Partition function of an Ising ferromagnet on a small-world ring

Spins σ = ±1 on sites a to m have H = −ΣJσσ′ over 22 bonds.
J = 1: al, am, bj, cf, cg, ck, de, ef, fg, gh, hi, im
J = 2: ab, cd, eh, ei, jk, kl, lm
J = 3: bc, el, ij
Bound ln Z at kT = 5.

Bounds are rounded outwards (lower ones down, upper ones up), and the gaps between them come from the printed numbers.

As a trial state, keep only the tree ab, al, bc, cd, cf, cg, eh, ei, el, ij, kl, lm. Correlations multiply along it, with t₁ = tanh(1/5) = 0.1974, t₂ = tanh(2/5) = 0.3799 and t₃ = tanh(3/5) = 0.5370, so the other bonds' J⟨σσ⟩ are: am via l, t₁t₂; bj via alei, t₁t₂²t₃²; ck via bal, t₁t₂²t₃; de via cbal, t₁t₂²t₃²; ef via labc, t₁²t₂t₃²; fg via c, t₁²; gh via cbale, t₁²t₂²t₃²; hi via e, t₂²; im via el, t₂²t₃; jk via iel, 2t₂²t₃². Gibbs–Bogoliubov adds (t₁² + t₁t₂ + t₂² + t₂²t₃ + t₁t₂²t₃ + 2t₂²t₃² + t₁²t₂t₃² + 2t₁t₂²t₃² + t₁²t₂²t₃²)/T to 13 ln 2 + 6 ln cosh(2/5) + 3 ln cosh(1/5) + 3 ln cosh(3/5), so ln Z ≥ 10.139. Retuning the tree's correlations gives 10.181, with ei moving most, to 0.56.

If a random tree contains each bond with probability ρ, then H is the mean of tree models with couplings J/ρ, and convexity bounds ln Z from above. With the two trees
al, am, bc, cd, cf, ef, eh, el, gh, ij, im, kl
ab, bj, cg, ck, de, ei, el, fg, hi, ij, jk, lm
equally likely, ln Z ≤ 13 ln 2 + (7/2) ln cosh(4/5) + 6 ln cosh(2/5) + (1/2) ln cosh(6/5) + 2 ln cosh(3/5) ≤ 11.134. Weighting all spanning trees by Π|J| makes ρ = |J| times the effective resistance: it runs from about 0.40 on al to about 0.75 on bc. The unrounded values give 11.051.

Any n sites can hold Σρ ≤ n − 1, and within that limit the best ρ evens out |J|/ρ. Taking the densest part each time, and then contracting it, gives the bonds among a, b, c, d, e, h, i, j, k, l, m, with Σ|J| = 30 for ten tree bonds; then cf, cg, ef, fg, gh, with Σ|J| = 5 for two tree bonds. So ln Z ≤ 13 ln 2 + 10 ln cosh(3/5) + 2 ln cosh(1/2) ≤ 10.953, whatever the signs.

Splitting Z by the relative signs of some spins merges them into one, which feels the sum of their fields. Each line bounds one branch's ln Z with its own best ρ, after any constant ΣJσσ′/T among the merged spins.
e = m: field a + d + f + 2h + 3i + 5l; 12 ln 2 + ln cosh(1) + 3 ln cosh(2/3) + 5 ln cosh(3/5) + 2 ln cosh(1/2) ≤ 10.465
e = −m: field −a + d + f + 2h + i + l; 12 ln 2 + 2 ln cosh(3/5) + 7 ln cosh(18/35) + 2 ln cosh(1/2) ≤ 9.786
e = m = h: field a + d + f + g + 4i + 5l; 2/5 + 11 ln 2 + ln cosh(1) + ln cosh(4/5) + 2 ln cosh(7/10) + 4 ln cosh(3/5) + 2 ln cosh(1/2) ≤ 10.1245
e = m = −h: field a + d + f − g + 2i + 5l; −2/5 + 11 ln 2 + ln cosh(1) + 7 ln cosh(3/5) + 2 ln cosh(1/2) ≤ 9.0896
e = −m = h: field −a + d + f + g + 2i + l; 2/5 + 11 ln 2 + 2 ln cosh(3/5) + 6 ln cosh(8/15) + 2 ln cosh(1/2) ≤ 9.4209
e = −m = −h: field −a + d + f − g + l; −2/5 + 11 ln 2 + 2 ln cosh(3/5) + 8 ln cosh(19/40) ≤ 8.4354
The table sums Z over these branches and those of further splits, giving each its own retuned tree for the lower bound. The spins are picked greedily for the upper bound, in an untimed search. Gaps are relative to ln Z − 13 ln 2, which by enumeration is 1.437.
spins merged | ln Z ≥ | ln Z ≤ | gap | time
em | 10.240 | 10.876 | 44% | 0.1 s
emh | 10.254 | 10.835 | 40% | 0.2 s
emhl | 10.262 | 10.802 | 38% | 0.3 s
emhlj | 10.335 | 10.694 | 25% | 0.6 s
emhljc | 10.412 | 10.541 | 9.0% | 0.5 s
emhljca | 10.441 | 10.466 | 1.7% | 0.4 s
emhljcaf | 10.448 | 10.449 | 0.070% | 0.3 s

Of three rings of 3 bonds, none is frustrated; of four rings of 4 bonds, none is frustrated. Enumeration gives the levels −35 (×2), −29 (×6), −27 (×8), −25 (×4), … and ln Z = 10.448. Bethe's choice ρ = 1 gives 10.305, which the bounds already show to be too low. At other temperatures, without branching, ln Z is bounded as follows.
T | tree ≥ | exact | reweighted ≤
20 | 9.07 | 9.10 | 9.14
10 | 9.28 | 9.35 | 9.52
5/2 | 15.13 | 15.24 | 15.82
5/4 | 28.72 | 28.73 | 28.82